Local energies for hard-core bosons on a graph of six sites and seven bonds

The bonds ⟨ij⟩ are 1–2, 1–3, 2–4, 3–5, 3–6, 4–5, 4–6. N bosons, at most one to a site, have H = Σ [V nᵢnⱼ − t(bᵢ†bⱼ + bⱼ†bᵢ)]. Enclose the lowest eigenvalue E₀ for
  (a) N = 4; t = 2 on 1–3, 2–4 and 1 elsewhere; V = −1 on 1–3, 2–4 and −2 elsewhere
  (b) N = 4; t = 3 on 1–2, 1–3, 2–4 and 2 elsewhere; V = 4 on 1–2, 6 on 1–3, 2–4 and 3 elsewhere

Bounds are rounded outwards (lower ones down, upper ones up). Percentages come from the rounded numbers as printed.

(a) No off-diagonal element is positive, so by Perron–Frobenius some ground state is nonnegative and has every symmetry. Up to the site permutations (5 6) and (1 2)(3 4), the amplitudes (with their weights) are ψ₁ on 111100 (1), ψ₂ on 111010 (4), ψ₃ on 110011 (1), ψ₄ on 101110 (4), ψ₅ on 101011 (2), ψ₆ on 100111 (2), ψ₇ on 001111 (1). The weight w counts the configurations that share an amplitude. H is symmetric for the squared norm Σ wψ², and ⟨H⟩ = Σ wψ(Hψ)/Σ wψ². On the amplitudes, H acts as
  (Hψ)₁ = −4ψ₁ − 4ψ₂
  (Hψ)₂ = −ψ₁ − 5ψ₂ − ψ₃ − 2ψ₄
  (Hψ)₃ = −4ψ₂ − 2ψ₃ − 4ψ₆
  (Hψ)₄ = −2ψ₂ − 6ψ₄ − ψ₅ − ψ₆
  (Hψ)₅ = −2ψ₄ − 5ψ₅ − ψ₆
  (Hψ)₆ = −2ψ₃ − 2ψ₄ − ψ₅ − 4ψ₆ − 2ψ₇
  (Hψ)₇ = −4ψ₆ − 8ψ₇
The row sums are −8, −9, −10, −10, −8, −11, −12, so E₀ ≥ −12 (Gershgorin).

For any positive ψ, the lowest level is a weighted average of the entry-by-entry ratios Hψ/ψ, as the overlap of ψ with that nonnegative ground state shows. So the least ratio is a lower bound (Barta), while ⟨H⟩ is an upper bound. ψ = (2, 2, 3, 3, 2, 4, 6) gives Hψ = (−16, −21, −30, −28, −20, −42, −64), with ratios of about −8, −10.5, −10, −9.33, −10, −10.5, −10.67. The least gives E₀ ≥ −32/3 ≥ −10.6667, and ⟨H⟩ = (−32 − 168 − 90 − 336 − 80 − 336 − 384)/(4 + 16 + 9 + 36 + 8 + 32 + 36) = −1426/141 ≤ −10.1134.

ψ = (2, 3, 6, 4, 3, 8, 14) gives Hψ = (−20, −31, −56, −41, −31, −83, −144), with ratios of about −10, −10.33, −9.33, −10.25, −10.33, −10.375, −10.29. The least gives E₀ ≥ −83/8 = −10.375, and ⟨H⟩ = (−40 − 372 − 336 − 656 − 186 − 1328 − 2016)/(4 + 36 + 36 + 64 + 18 + 128 + 196) = −2467/241 ≤ −10.2365.

ψ = (11, 17, 31, 23, 18, 46, 81) gives Hψ = (−112, −173, −314, −236, −182, −472, −832), with ratios of about −10.18, −10.18, −10.13, −10.26, −10.11, −10.26, −10.27. The least gives E₀ ≥ −832/81 ≥ −10.2717, and ⟨H⟩ = (−1232 − 11764 − 9734 − 21712 − 6552 − 43424 − 67392)/(121 + 1156 + 961 + 2116 + 648 + 4232 + 6561) ≤ −10.2443.

Hence −10.2717 ≤ E₀ ≤ −10.2443, a gap of 1.2% of the trial energy's depth below the best unsymmetrized configuration (at −8). Numerically (uncertified) E₀ ≈ −10.2450, so the lower bound has 97% of the slack.

(b) Now
  (Hψ)₁ = 16ψ₁ − 8ψ₂
  (Hψ)₂ = −2ψ₁ + 13ψ₂ − 2ψ₃ − 3ψ₄
  (Hψ)₃ = −8ψ₂ + 4ψ₃ − 6ψ₆
  (Hψ)₄ = −3ψ₂ + 9ψ₄ − 2ψ₅ − 2ψ₆
  (Hψ)₅ = −4ψ₄ + 12ψ₅ − 3ψ₆
  (Hψ)₆ = −3ψ₃ − 4ψ₄ − 3ψ₅ + 6ψ₆ − 3ψ₇
  (Hψ)₇ = −6ψ₆ + 12ψ₇
The row sums are 8, 6, −10, 2, 5, −7, 6, so E₀ ≥ −10.

ψ = (1, 1, 4, 1, 1, 3, 2) gives Hψ = (8, 0, −10, −2, −1, −7, 6), with ratios of about 8, 0, −2.5, −2, −1, −2.33, 3. The least gives E₀ ≥ −5/2 = −2.5, and ⟨H⟩ = (8 − 40 − 8 − 2 − 42 + 12)/(1 + 4 + 16 + 4 + 2 + 18 + 4) = −72/49 ≤ −1.4693.

ψ = (2, 3, 13, 3, 3, 9, 4) gives Hψ = (8, 0, −26, −6, −3, −18, −6), with ratios 4, 0, −2, −2, −1, −2, −1.5. The least gives E₀ ≥ −2, and ⟨H⟩ = (16 − 338 − 72 − 18 − 324 − 24)/(4 + 36 + 169 + 36 + 18 + 162 + 16) = −760/441 ≤ −1.7233.

ψ = (8, 17, 88, 20, 20, 62, 27) gives Hψ = (−8, −31, −156, −35, −26, −113, −48), with ratios of about −1, −1.82, −1.77, −1.75, −1.3, −1.82, −1.78. The least gives E₀ ≥ −31/17 ≥ −1.8236, and ⟨H⟩ = (−64 − 2108 − 13728 − 2800 − 1040 − 14012 − 1296)/(64 + 1156 + 7744 + 1600 + 800 + 7688 + 729) ≤ −1.7718.

Hence −1.8236 ≤ E₀ ≤ −1.7718, a gap of 0.90% of the trial energy's depth below the best unsymmetrized configuration (at 4). Numerically E₀ ≈ −1.7726, so the lower bound has 98% of the slack.